Three different atoms in a one-dimensional trap

Atoms A, B and C of masses 6, 4 and 1 move on a continuous line, each in a harmonic trap with ħ = ω = 1. Pairs repel by gδ(x − x′), with g(AB) = 5, g(AC) = 1 and g(BC) = 5. E is the second level of even parity of the internal motion, without the centre of mass's ½.

Bounds are rounded outwards (lower ones down, upper ones up). Gaps come from the printed numbers.

In mass-scaled coordinates this is a plane oscillator, where a pair of reduced mass μ makes a δ line of strength γ = g√μ: 5√(12/5) = 7.7460 for AB, 1√(6/7) = 0.92582 for AC and 5√(4/5) = 4.4721 for BC. Each ordering fills a wedge of angle φ, with cos²φ = (12/5) × (6/7)/6² = 2/35 (76.17°) for BAC, cos²φ = (12/5) × (4/5)/4² = 3/25 (69.73°) for ABC and cos²φ = (6/7) × (4/5)/1² = 24/35 (34.10°) for ACB. Free levels are 1, 3, 3, 3, 5, 5, 5, 5, …, and hard cores on all three pairs give 1 + 180°/69.73° in ABC, so 3 ≤ E ≤ 3.582.

In the free states with (2, 0), (1, 1) and (0, 2) quanta along and across AB, √π V = 7.7460 × [[1, 0, 0], [0, 0, 0], [0, 0, 1/2]] + 0.92582 × [[0.4478, −0.1360, 0.0808], [−0.1360, 0.1616, 0.3001], [0.0808, 0.3001, 0.8906]] + 4.4721 × [[0.4016, 0.1471, 0.1584], [0.1471, 0.3168, −0.3768], [0.1584, −0.3768, 0.7816]] ≈ [[9.957, 0.532, 0.783], [0.532, 1.566, −1.407], [0.783, −1.407, 8.193]], with eigenvalues 1.227, 8.235 and 10.254, so first order estimates 3 + 1.227/√π = 3.692, beyond even the hard-core value.

Weinstein weakens each line by letting it act on only n Hermite modes. With G their free resolvent, each negative eigenvalue of 1/γ + G(ε) is a level lifted above ε. Take ε = 3.09 and the mode exp(−x²/2), which leaves 2.59 for the motion across. On one line G = Γ(−1.045)/2Γ(−0.545) = −3.0607. Between lines √π G = Σⱼ C(2j, j) 4⁻ʲ cos²ʲφ/(2j + 1 − ε):
AB and AC: −1/2.09 − (1/35)/0.09 + (3/2450)/1.91 + (1/17150)/3.91 + 2.92×10⁻⁶/5.91 + …, so the whole series gives G = −0.4487
AB and BC: −1/2.09 − (3/50)/0.09 + (27/5000)/1.91 + 0.000540/3.91 + 5.67×10⁻⁵/5.91 + …, so G = −0.6444
AC and BC: −1/2.09 − (12/35)/0.09 + (216/1225)/1.91 + (864/8575)/3.91 + 0.0605/5.91 + …, so G = −2.3412.
On AB, AC and BC, 1/γ + G = [[0.1291 − 3.0607, −0.4487, −0.6444], [−0.4487, 1.0801 − 3.0607, −2.3412], [−0.6444, −2.3412, 0.2236 − 3.0607]], with eigenvalues −5.07, −2.65 and −0.027. Of four free levels under 3.09, one can stay, so E ≥ 3.09. At 3.14, [[−1.802, −0.378, −0.504], [−0.378, −0.851, −1.566], [−0.504, −1.566, −1.707]] lifts two of four, too few.

Rayleigh–Ritz with polynomials in each wedge's polar coordinates gives upper bounds. Gaps are relative to the shift from 3, about 0.366.
n | trial functions | lower | upper | gap | time
1 | hard cores | 3.09 | 3.59 | 137% | 90 ms
2 | 19 | 3.358 | 3.387 | 7.9% | 90 ms
4 | 61 | 3.36578 | 3.36643 | 0.18% | 0.12 s
8 | 127 | 3.36629 | 3.36641 | 0.033% | 0.17 s
16 | 271 | 3.366377 | 3.366404 | 0.0074% | 0.49 s
32 | 433 | 3.3663961 | 3.3664032 | 0.0019% | 1.1 s
So 3.3663961 ≤ E ≤ 3.3664032. Eight modes give 3.209 without AB (whose trial ⟨V⟩ is 0.043), 3.357 without AC (whose trial ⟨V⟩ is 0.006) and 3.070 without BC (whose trial ⟨V⟩ is 0.108).

The same methods enclose the other low levels of this symmetry.
level | free | bounds (lower at n = 8) | all cores hard
lowest | 1 | [2.7872, 2.7885] | 1 + 180°/76.17° ≈ 3.363 in BAC
third | 3 | [4.43412, 4.43446] | 3 + 180°/76.17° ≈ 5.363 in BAC
fourth | 3 | [4.7199, 4.7238] | 3 + 180°/69.73° ≈ 5.581 in ABC
fifth | 5 | [5.33279, 5.33312] | 1 + 360°/76.17° ≈ 5.726 in BAC
sixth | 5 | [5.679584, 5.679598] | 1 + 360°/69.73° ≈ 6.163 in ABC

Scaling all couplings:
g(AB), g(AC), g(BC) | lower at n = 16 | upper
0.5, 0.1, 0.5 | 3.0652575 | 3.0652584
2.5, 0.5, 2.5 | 3.250779 | 3.250798
10, 2, 10 | 3.458688 | 3.458711
50, 10, 50 | 3.554355 | 3.554368